A lower bound worked in full for NHO₂, (4e, 4o)

The model geometry is planar C2v, with these bond lengths in Å: each N–O 1.20; N–H 1.05. Angle: O1–N–O2 129°. H is the Coulomb Hamiltonian of 4 electrons in the 4 natural orbitals of a ¹A₁ CASSCF/cc-pVDZ solution, with 10 inner orbitals (5 a₁, 1 b₁, 4 b₂) kept full.

Orbitals (C2v labels; main atomic weights):
1 (a₁): σ(N–H); N 2p 42%, H 1s 38%
2 (a₂): nonbonding π; O 2p 99%
3 (b₁): π*(N–O); O 2p 56%, N 2p 39%
4 (a₁): σ*(N–H); H 1s 57%, N 2p 20%

With E_pq = Σ_σ a†_pσ a_qσ, and leaving out the constant energy of the nuclei and inner orbitals, H = Σ h_pq E_pq + ½ Σ (pq|rs)(E_pq E_rs − δ_qr E_ps). The integrals below, rounded to whole millihartrees (mEh), define this finite model, whose lower bounds say nothing about the continuum. Those not related to them by permutation symmetry are zero.
h₁₁ = −2281, h₂₂ = −1626, h₃₃ = −1468, h₄₄ = −1290, h₁₄ = 177
(11|11) = 765, (22|22) = 512, (33|33) = 520, (44|44) = 775, (11|22) = 330, (11|33) = 421, (11|44) = 740, (22|33) = 492, (22|44) = 317, (33|44) = 409
(12|12) = 2, (13|13) = 22, (14|14) = 196, (23|23) = 189, (24|24) = 1, (34|34) = 12
(11|14) = −56, (12|24) = −1, (13|34) = −13, (14|22) = −58, (14|33) = −92, (14|44) = −31

Enclose its lowest singlet energy E by a trial state and a certificate short enough to check.

Energy bounds are rounded outwards (lower ones down, upper ones up), and floors on eigenvalues and the certificate's constant are rounded down. Gaps come from the printed energies.

The determinant Φ with occupations |2200⟩ has E₀ = 2h₁₁ + 2h₂₂ + (11|11) + (22|22) + 4(11|22) − 2(12|12) = −5221. These orthogonal functions have its spin:
E₃₂²Φ/2, with coupling to Φ (23|23) = 189, lies −2h₂₂ + 2h₃₃ − (22|22) + (33|33) − 4(11|22) + 4(11|33) + 2(12|12) − 2(13|13) = 648 above it
E₄₁²Φ/2, with coupling to Φ (14|14) = 196, lies −2h₁₁ + 2h₄₄ − (11|11) + (44|44) − 4(11|22) + 4(22|44) + 2(12|12) − 2(24|24) = 1942 above it
E₃₁²E₄₂²Φ/4, with coupling to Φ 0
On Φ and these, H − E₀ has the lower triangle [0; 189, 648; 196, 0, 1942; 0, 196, 189, 2612]. The coefficients 1, −0.27, −0.1, 0.03 give E ≤ −5221 − 76.5592/1.0838 ≤ −5291.63. Full CI, which is numerically exact, gives E ≤ −5292.055, so the correlation energy E₀ − E is 71.055 mEh.

On 4 electrons, H is a sum over pairs of K = (h + h′)/3 + v, where h and h′ act on the pair's two electrons and v is their repulsion. A singlet has on average 3 singlet and 3 triplet pairs. Each costs at least K's lowest eigenvalue for its spin (the D condition). The normalized pair 11 has 2×(−2281)/3 + 765 = −755.7, and 12 has (−2281 − 1626)/3 + 330 ± 2. Here are K's blocks, as rounded lower triangles, each with a floor on its eigenvalues that was proved by exact elimination.
Singlet 11, 14, 22, 33, 44: [−755.7; 4.2, −254.3; 2.0, −1.4, −572.0; 22.0, −18.4, 189.0, −458.7; 196.0, 39.6, 1.0, 12.0, −85.0] ≥ −810.3
Singlet 12: at least −970.4
Singlet 13, 34: [−806.7; −46.0, −498.3] ≥ −813.5
Singlet 23: at least −350.4
Singlet 24: −654.0
Triplet 12, 24: [−974.3; −2.0, −656.0] ≥ −974.4
Triplet 13, 34: [−850.7; 20.0, −522.3] ≥ −852.0
Triplet 14: at least −646.4
Triplet 23: at least −728.4
So E ≥ −3×970.4 − 3×974.4 = −5834.4, a gap of 763% of the correlation energy.

Holes give the Q condition. The full shell has the Fock elements F₁₁ = −2281 + 765 + 2×330 − 2 + 2×421 − 22 + 2×740 − 196 = 1246, F₂₂ = −1626 + 512 + 2×330 − 2 + 2×492 − 189 + 2×317 − 1 = 972, F₃₃ = −1468 + 520 + 2×421 − 22 + 2×492 − 189 + 2×409 − 12 = 1473, F₄₄ = −1290 + 775 + 2×740 − 196 + 2×317 − 1 + 2×409 − 12 = 2208 and F₁₄ = −196, and the energy tr(h + F) = −766. Its 4 holes have −F for h and the same repulsion, and form 3 singlet and 3 triplet pairs.
Singlet 11, 14, 22, 33, 44: [−65.7; 13.2, −215.3; 2.0, −1.4, −136.0; 22.0, −18.4, 189.0, −462.0; 196.0, 48.6, 1.0, 12.0, −697.0] ≥ −756.6
Singlet 12, 24: [−407.3; 6.3, −742.0] ≥ −742.2
Singlet 13, 34: [−463.3; −39.7, −806.0] ≥ −810.6
Singlet 23: −134.0
Triplet 12, 24: [−411.3; −8.3, −744.0] ≥ −744.3
Triplet 13, 34: [−507.3; 13.7, −830.0] ≥ −830.6
Triplet 14: at least −607.4
Triplet 23: −512.0
So E ≥ −766 − 3×810.6 − 3×830.6 = −5689.6, a gap of 559%.

Subtracting squares first does better. Let γ_pq = ⟨E_pq⟩ and Γ_pq,rs = Σ_στ ⟨a†_pσ a†_qτ a_sτ a_rσ⟩ = Γ_qp,sr = Γ_rs,pq in a real state, so that ⟨H⟩ = Σ h_pq γ_pq + ½ Σ (pr|qs) Γ_pq,rs. ‖B‖² is ⟨B†B⟩ summed over any spin components, P†_pq = a†_p↑a†_q↓ + a†_q↑a†_p↓ (one term if p = q), and σ_pq = a†_p σ a_q with Pauli's matrices.
s₁ = ‖P†₂₂ + 0.28P†₃₃ − 0.01P†₁₁ − 0.01P†₄₄‖² = 1.0786 − 0.0001γ₁₁ − γ₂₂ − 0.0784γ₃₃ − 0.0001γ₄₄ + 0.00005Γ₁₁,₁₁ + 0.5Γ₂₂,₂₂ + 0.0392Γ₃₃,₃₃ + 0.00005Γ₄₄,₄₄ − 0.01Γ₁₁,₂₂ − 0.0028Γ₁₁,₃₃ + 0.0001Γ₁₁,₄₄ + 0.28Γ₂₂,₃₃ − 0.01Γ₂₂,₄₄ − 0.0028Γ₃₃,₄₄
s₂ = ‖P†₁₁ + 0.42P†₁₄ + 0.1P†₄₄‖² = 1.3628 − 1.1764γ₁₁ − 0.1864γ₄₄ − 0.924γ₁₄ + 0.5Γ₁₁,₁₁ + 0.1764Γ₁₄,₁₄ + 0.1764Γ₁₄,₄₁ + 0.005Γ₄₄,₄₄ + 0.84Γ₁₁,₁₄ + 0.1Γ₁₁,₄₄ + 0.084Γ₁₄,₄₄
s₃ = ‖E₁₄ + 0.1E₄₁ + 0.06E₂₂ − 0.06E₁₁‖² = 0.0136γ₁₁ + 0.0036γ₂₂ + γ₄₄ − 0.12γ₁₄ + 0.0036Γ₁₁,₁₁ − 0.0072Γ₁₂,₁₂ + 1.01Γ₁₄,₄₁ + 0.0036Γ₂₂,₂₂ − 0.132Γ₁₁,₁₄ + 0.2Γ₁₁,₄₄ + 0.132Γ₁₂,₄₂
s₄ = ‖σ₁₁ − 0.1σ₃₃‖² = 3γ₁₁ + 0.03γ₃₃ − 3Γ₁₁,₁₁ + 0.2Γ₁₃,₁₃ + 0.4Γ₁₃,₃₁ − 0.03Γ₃₃,₃₃
s₅ = ‖P†₁₁ + 0.1P†₄₄ + 0.02P†₃₃‖² = 1.0104 − γ₁₁ − 0.0004γ₃₃ − 0.01γ₄₄ + 0.5Γ₁₁,₁₁ + 0.0002Γ₃₃,₃₃ + 0.005Γ₄₄,₄₄ + 0.02Γ₁₁,₃₃ + 0.1Γ₁₁,₄₄ + 0.002Γ₃₃,₄₄
s₆ = ‖σ₃₃ + 0.1σ₁₁‖² = 0.03γ₁₁ + 3γ₃₃ − 0.03Γ₁₁,₁₁ − 0.2Γ₁₃,₁₃ − 0.4Γ₁₃,₃₁ − 3Γ₃₃,₃₃

In ⟨H⟩ − 284s₁ − 117.1s₂ − 420s₃ − 72.2s₄ − 596.8s₅ − 38.2s₆, these coefficients change:
constant: −1.0786×284 − 1.3628×117.1 − 1.0104×596.8 ≥ −1068.92
γ₁₁: −2281 + 0.0001×284 + 1.1764×117.1 − 0.0136×420 − 3×72.2 + 596.8 − 0.03×38.2 ≈ −1769.87
γ₂₂: −1626 + 284 − 0.0036×420 ≈ −1343.51
γ₃₃: −1468 + 0.0784×284 − 0.03×72.2 + 0.0004×596.8 − 3×38.2 ≈ −1562.26
γ₄₄: −1290 + 0.0001×284 + 0.1864×117.1 − 420 + 0.01×596.8 ≈ −1682.18
γ₁₄: 354 + 0.924×117.1 + 0.12×420 ≈ 512.6
Γ₁₁,₁₁: 382.5 − 0.00005×284 − 0.5×117.1 − 0.0036×420 + 3×72.2 − 0.5×596.8 + 0.03×38.2 ≈ 241.77
Γ₁₂,₁₂: 330 + 0.0072×420 ≈ 333.02
Γ₁₃,₁₃: 421 − 0.2×72.2 + 0.2×38.2 = 414.2
Γ₁₃,₃₁: 22 − 0.4×72.2 + 0.4×38.2 = 8.4
Γ₁₄,₁₄: 740 − 0.1764×117.1 ≈ 719.34
Γ₁₄,₄₁: 196 − 0.1764×117.1 − 1.01×420 ≈ −248.86
Γ₂₂,₂₂: 256 − 0.5×284 − 0.0036×420 ≈ 112.49
Γ₃₃,₃₃: 260 − 0.0392×284 + 0.03×72.2 − 0.0002×596.8 + 3×38.2 ≈ 365.51
Γ₄₄,₄₄: 387.5 − 0.00005×284 − 0.005×117.1 − 0.005×596.8 ≈ 383.92
Γ₁₁,₁₄: −112 − 0.84×117.1 + 0.132×420 ≈ −154.92
Γ₁₁,₂₂: 2 + 0.01×284 = 4.84
Γ₁₁,₃₃: 22 + 0.0028×284 − 0.02×596.8 ≈ 10.86
Γ₁₁,₄₄: 196 − 0.0001×284 − 0.1×117.1 − 0.2×420 − 0.1×596.8 ≈ 40.58
Γ₁₂,₄₂: −116 − 0.132×420 = −171.44
Γ₁₄,₄₄: −62 − 0.084×117.1 ≈ −71.84
Γ₂₂,₃₃: 189 − 0.28×284 = 109.48
Γ₂₂,₄₄: 1 + 0.01×284 = 3.84
Γ₃₃,₄₄: 12 + 0.0028×284 − 0.002×596.8 ≈ 11.6
Sharing each, unrounded, among its equal moments gives new integrals, and a new K.
Singlet 11, 14, 22, 33, 44: [−696.38; 11.27, −680.20; 4.84, −1.41, −670.70; 10.86, −18.38, 109.48, −310.48; 40.58, 70.03, 3.84, 11.60, −353.62] ≥ −703.06
Singlet 12, 24: [−702.77; −1.29, −690.56] ≥ −702.91
Singlet 13, 34: [−688.11; −19.57, −660.48] ≥ −698.25
Singlet 23: at least −287.60
Triplet 12, 24: [−706.77; −0.71, −692.56] ≥ −706.81
Triplet 13, 34: [−704.91; −6.43, −684.48] ≥ −706.77
Triplet 14: at least −182.49
Triplet 23: at least −665.60
So E ≥ −1068.92 − 3×703.06 − 3×706.81 = −5298.53, a gap of 9.1%, and with the short trial state −5298.53 ≤ E ≤ −5291.63.

What each square buys, with the weights optimized afresh each time:
square | E ≥ with those up to it | E ≥ with all but it
s₁ | −5466.7 | −5393.3
s₂ | −5417.7 | −5308.1
s₃ | −5389.4 | −5309.4
s₄ | −5377.6 | −5389.4
s₅ | −5303.8 | −5377.6
s₆ | −5298.3 | −5303.8

A semidefinite program over all squares of aa, a†a† and a†a (DQG) certifies −5292.349 (a gap of 0.41%, in 0.02 s). Adding T1 and T2′, the sums of two squares of cubic operators whose three-electron terms cancel, gives −5292.057 (within 0.002 mEh).